Mean-field theory and entanglement in the transverse-field Ising model on a bow tie

Each site has a spin ½ with Pauli matrices X, Y, Z, and a string is a product of these. Is the lowest energy of a product of single-site states also a lower bound on the lowest eigenvalue E₀?
  (a) H = 2Z₁Z₂ + 3Z₁Z₃ + 3Z₂Z₃ + 3Z₃Z₄ + 3Z₃Z₅ + 2Z₄Z₅ − 5X₁ − 5X₂ − X₃ − 5X₄ − 5X₅
  (b) H = −3Z₁Z₂ + Z₁Z₃ − Z₂Z₃ + Z₃Z₄ − Z₃Z₅ − 3Z₄Z₅ − 4X₁ − 5X₂ − 4X₃ − 4X₄ − 5X₅

Bounds are rounded outwards (lower ones down, upper ones up). Percentages come from the rounded numbers as printed.

(a) Such a product, with Bloch vectors (xᵢ, yᵢ, zᵢ), has the energy E = 2z₁z₂ + 3z₁z₃ + 3z₂z₃ + 3z₃z₄ + 3z₃z₅ + 2z₄z₅ − 5x₁ − 5x₂ − x₃ − 5x₄ − 5x₅. Each vector has length at most 1, so with one Lagrange multiplier for each site,
  L = (11/2)(x₁² + z₁²) + (11/2)(x₂² + z₂²) + 5(x₃² + z₃²) + (11/2)(x₄² + z₄²) + (11/2)(x₅² + z₅²) ≤ 27,
and completing the squares gives
  2E + L + 1011/55 = (1/5)(5x₃ − 1)² + (1/22)(11x₁ − 10)² + (1/22)(11x₂ − 10)² + (1/22)(11x₄ − 10)² + (1/22)(11x₅ − 10)² + (1/22)(11z₁ + 4z₂ + 6z₃)² + (21/110)(5z₂ + 2z₃)² + (1/22)(6z₃ + 11z₄ + 4z₅)² + (21/110)(2z₃ + 5z₅)² + (1/5)z₃².
So every product of single-site states, and every mixture of them, has E ≥ −(27 + 1011/55)/2 = −1248/55 ≥ −22.6910.

Now allow entanglement, and start from the state with X₁ = X₂ = X₃ = X₄ = X₅ = 1. With c = cos θ and s = sin θ, U = exp(iθG/2) has U†PU = cP + i·sPG if P anticommutes with G. Apply U in turn for
  G = Y₁Z₃, c₁ = 15/17, s₁ = −8/17
  G = Z₃Y₄, c₂ = 15/17, s₂ = −8/17
  G = Y₂Z₃, c₃ = 12/13, s₃ = −5/13
  G = Z₃Y₅, c₄ = 12/13, s₄ = −5/13
Only products of the fixed strings have nonzero means in the starting state, so ⟨Z₁Z₂⟩ = s₁s₃ = 40/221, ⟨Z₁Z₃⟩ = s₁ = −8/17, ⟨Z₂Z₃⟩ = s₃ = −5/13, ⟨Z₃Z₄⟩ = s₂ = −8/17, ⟨Z₃Z₅⟩ = s₄ = −5/13, ⟨Z₄Z₅⟩ = s₂s₄ = 40/221, ⟨X₁⟩ = c₁ = 15/17, ⟨X₂⟩ = c₃ = 12/13, ⟨X₃⟩ = c₁c₂c₃c₄ = 32400/48841, ⟨X₄⟩ = c₂ = 15/17, ⟨X₅⟩ = c₄ = 12/13. This gives ⟨H⟩ = 2·(40/221) + 3·(−8/17) + 3·(−5/13) + 3·(−8/17) + 3·(−5/13) + 2·(40/221) − 5·(15/17) − 5·(12/13) − 32400/48841 − 5·(15/17) − 5·(12/13) ≤ −23.1249. That is 1.9% deeper than the bound on products. So mean-field theory gives no lower bound, and every ground state is entangled.

On any set of mutually anticommuting strings P, Σ⟨P⟩² ≤ 1, because the operator Σ⟨P⟩P has the mean Σ⟨P⟩² and squares to that same number. These inequalities can be added with weights. The weighted sets
  3 × {Z₁Z₂, X₁}
  2 × {Z₁Z₂, X₂}
  6 × {Z₁Z₃, X₁}
  1 × {Z₁Z₃, X₃}
  7 × {Z₂Z₃, X₂}
  1 × {Z₃Z₄, X₃}
  6 × {Z₃Z₄, X₄}
  7 × {Z₃Z₅, X₅}
  3 × {Z₄Z₅, X₄}
  2 × {Z₄Z₅, X₅}
add up to 5⟨Z₁Z₂⟩² + 7⟨Z₁Z₃⟩² + 7⟨Z₂Z₃⟩² + 7⟨Z₃Z₄⟩² + 7⟨Z₃Z₅⟩² + 5⟨Z₄Z₅⟩² + 9⟨X₁⟩² + 9⟨X₂⟩² + 2⟨X₃⟩² + 9⟨X₄⟩² + 9⟨X₅⟩² ≤ 38. By Cauchy–Schwarz, with each squared coupling divided by its coefficient in that sum,
  ⟨H⟩² ≤ 38·(4/5 + 9/7 + 9/7 + 9/7 + 9/7 + 4/5 + 25/9 + 25/9 + 1/2 + 25/9 + 25/9) = 219697/315,
so all states have ⟨H⟩ ≥ −26.4093.

Hence −26.4093 ≤ E₀ ≤ −23.1249, a gap of 14% of the trial energy's depth below the spectrum's mean (at 0). Numerically (uncertified) E₀ ≈ −23.4533, so the lower bound has 90% of the slack.

(b) Here E = −3z₁z₂ + z₁z₃ − z₂z₃ + z₃z₄ − z₃z₅ − 3z₄z₅ − 4x₁ − 5x₂ − 4x₃ − 4x₄ − 5x₅. With
  L = 4(x₁² + z₁²) + 5(x₂² + z₂²) + 4(x₃² + z₃²) + 4(x₄² + z₄²) + 5(x₅² + z₅²) ≤ 22,
we have
  2E + L + 22 = 4(x₁ − 1)² + 5(x₂ − 1)² + 4(x₃ − 1)² + 4(x₄ − 1)² + 5(x₅ − 1)² + (1/4)(4z₁ − 3z₂ + z₃)² + (1/44)(11z₂ − z₃)² + (1/4)(z₃ + 4z₄ − 3z₅)² + (1/44)(−z₃ + 11z₅)² + (38/11)z₃².
So every product of single-site states has E ≥ −(22 + 22)/2 = −22.

Now allow entanglement, and take these blocks side by side (unnormalized, with Z = 1 on ↑):
  4|↑↑⟩ + 3|↑↓⟩ + 3|↓↑⟩ + 4|↓↓⟩ on sites 1 and 2, with ⟨X₁⟩ = ⟨X₂⟩ = 24/25, ⟨Z₁⟩ = ⟨Z₂⟩ = 0, ⟨Z₁Z₂⟩ = 7/25
  6|↑↑↑⟩ + 4|↑↑↓⟩ + 5|↑↓↑⟩ + 6|↑↓↓⟩ + 6|↓↑↑⟩ + 5|↓↑↓⟩ + 4|↓↓↑⟩ + 6|↓↓↓⟩ on sites 3, 4 and 5, with ⟨X₃⟩ = 112/113, ⟨Z₃⟩ = 0, ⟨X₄⟩ = ⟨X₅⟩ = 108/113, ⟨Z₃Z₄⟩ = −9/113, ⟨Z₃Z₅⟩ = 9/113, ⟨Z₄Z₅⟩ = 31/113
A term's mean is the product of its parts' means in the blocks. This gives ⟨H⟩ = −3·(7/25) − 9/113 − 9/113 − 3·(31/113) − 4·(24/25) − 5·(24/25) − 4·(112/113) − 4·(108/113) − 5·(108/113) ≤ −23.0286. That is 4.7% deeper than the bound on products, so the ground state is entangled.

The weighted sets
  4 × {Z₁Z₂, X₁}
  3 × {Z₁Z₂, X₂}
  2 × {Z₁Z₃, X₃}
  2 × {Z₂Z₃, X₂}
  2 × {Z₃Z₄, X₃}
  2 × {Z₃Z₅, X₅}
  4 × {Z₄Z₅, X₄}
  3 × {Z₄Z₅, X₅}
add up to 7⟨Z₁Z₂⟩² + 2⟨Z₁Z₃⟩² + 2⟨Z₂Z₃⟩² + 2⟨Z₃Z₄⟩² + 2⟨Z₃Z₅⟩² + 7⟨Z₄Z₅⟩² + 4⟨X₁⟩² + 5⟨X₂⟩² + 4⟨X₃⟩² + 4⟨X₄⟩² + 5⟨X₅⟩² ≤ 22. By Cauchy–Schwarz,
  ⟨H⟩² ≤ 22·(9/7 + 1/2 + 1/2 + 1/2 + 1/2 + 9/7 + 16/4 + 25/5 + 16/4 + 16/4 + 25/5) = 4092/7,
so all states have ⟨H⟩ ≥ −24.1780.

Hence −24.1780 ≤ E₀ ≤ −23.0286, a gap of 5.0% of the trial energy's depth below the spectrum's mean (at 0). Numerically E₀ ≈ −23.1084, so the lower bound has 93% of the slack.